Is there a bond in the 5gπ state of FH⁹⁺?

An electron in ℝ³ has H = −½Δ − 9/r_A − 1/r_B in atomic units, with A and B fixed R apart. In ξ = (r_A+r_B)/R and η = (r_B−r_A)/R, the level that becomes 5g in the united atom, 5gπ, has axial angular momentum m = 1, no node in ξ and 3 nodes in η. With its energy E(R), does W = E + 9/R have a well, or dip under its limit at infinite R?

Bounds are rounded outwards (lower ones down, upper ones up), with distances after "good to" rounded up. The percentage and the limit on t come from the printed numbers, and are rounded down.

2pπ, 3dπ, 4fπ and 5gπ never cross, so at large R they end at −81/8 (n = 2 on A), −9/2 (n = 3 on A), −81/32 (n = 4 on A) and −81/50 (n = 5 on A), 5gπ with parabolic numbers n₁ = 0, n₂ = 3. There W ≈ −81/50 + 8/R − 5/(2R²) − 125/(27R³) (uncertified), which repels at long range through the charges 1 and 8 of the fragments.

With E = −2p²/R², 2r_Ar_B(H−E) is the sum of X = −∂(ξ²−1)∂ + 1/(ξ²−1) + p²(ξ²−1) − 10Rξ on ξ > 1 and Y = −∂(1−η²)∂ + 1/(1−η²) + p²(1−η²) − 8Rη on |η| < 1. X's lowest eigenvalue α and Y's fourth β grow with p and cancel at the level, so 5gπ lies above a trial energy exactly when α + β > 0 there. On Laguerre and Legendre series, X and Y are diagonal plus a sum of squares. Dropping the squares beyond a cut gives exact floors under α and β, and zeroing the coefficients beyond it gives ceilings. At R = 50, cuts at N Laguerre and L Legendre terms give:
N | L | W ≥ | W ≤ | above −81/50?
2 | 21 | −5.422 | −1.146 | undecided
2 | 24 | −2.759 | −1.309 | undecided
2 | 27 | −1.622 | −1.410 | undecided
2 | 30 | −1.497 | −1.451 | yes
2 | 33 | −1.465 | −1.460 | yes
2 | 36 | −1.462 | −1.460 | yes

By the virial theorem the product RE falls as R grows, with slope −⟨−½Δ⟩. So a floor under E at R keeps W ≥ −81/50 inwards as far as (RE + 9)/(−81/50). From R = 50:
E(50) ≥ −1.65, so RW ≥ 50×(−1.65) + 9 = −73.5, good to 45.4.
E(45.4) ≥ −1.65, so RW ≥ 45.4×(−1.65) + 9 = −65.91, good to 40.7.
E(40.7) ≥ −1.65, so RW ≥ 40.7×(−1.65) + 9 = −58.155, good to 35.9.
E(35.9) ≥ −1.65, so RW ≥ 35.9×(−1.65) + 9 = −50.235, good to 31.1.
E(31.1) ≥ −1.66, so RW ≥ 31.1×(−1.66) + 9 = −42.626, good to 26.4.
E(26.4) ≥ −1.67, so RW ≥ 26.4×(−1.67) + 9 = −35.088, good to 21.7.
E(21.7) ≥ −1.68, so RW ≥ 21.7×(−1.68) + 9 = −27.456, good to 17.
E(17) ≥ −1.69, so RW ≥ 17×(−1.69) + 9 = −19.73, good to 12.2.
E(12.2) ≥ −1.73, so RW ≥ 12.2×(−1.73) + 9 = −12.106, good to 7.5.
E(7.5) ≥ −1.81, so RW ≥ 7.5×(−1.81) + 9 = −4.575, good to 2.9.
E(2.9) ≥ −2.09, so RW ≥ 2.9×(−2.09) + 9 = 2.939, which isn't negative.
These 11 steps (0.1 s) prove W ≥ −81/50 for all R ≤ 50. They exclude neither a well above −81/50 nor one beyond 50. The 8/R alone would allow steps of 8/(81/50) ≈ 4.94; the first is 4.6, and the shortest but the last 4.6.

At R = 50, E ≤ −1.6410 lies at least 0.021 under −81/50, which is at least 11.6% of the repulsion 9/50. Multiplying both charges by t and dividing R by t multiplies E by t² and the repulsion by t³, so 5gπ would dip under its limit for t < 0.116.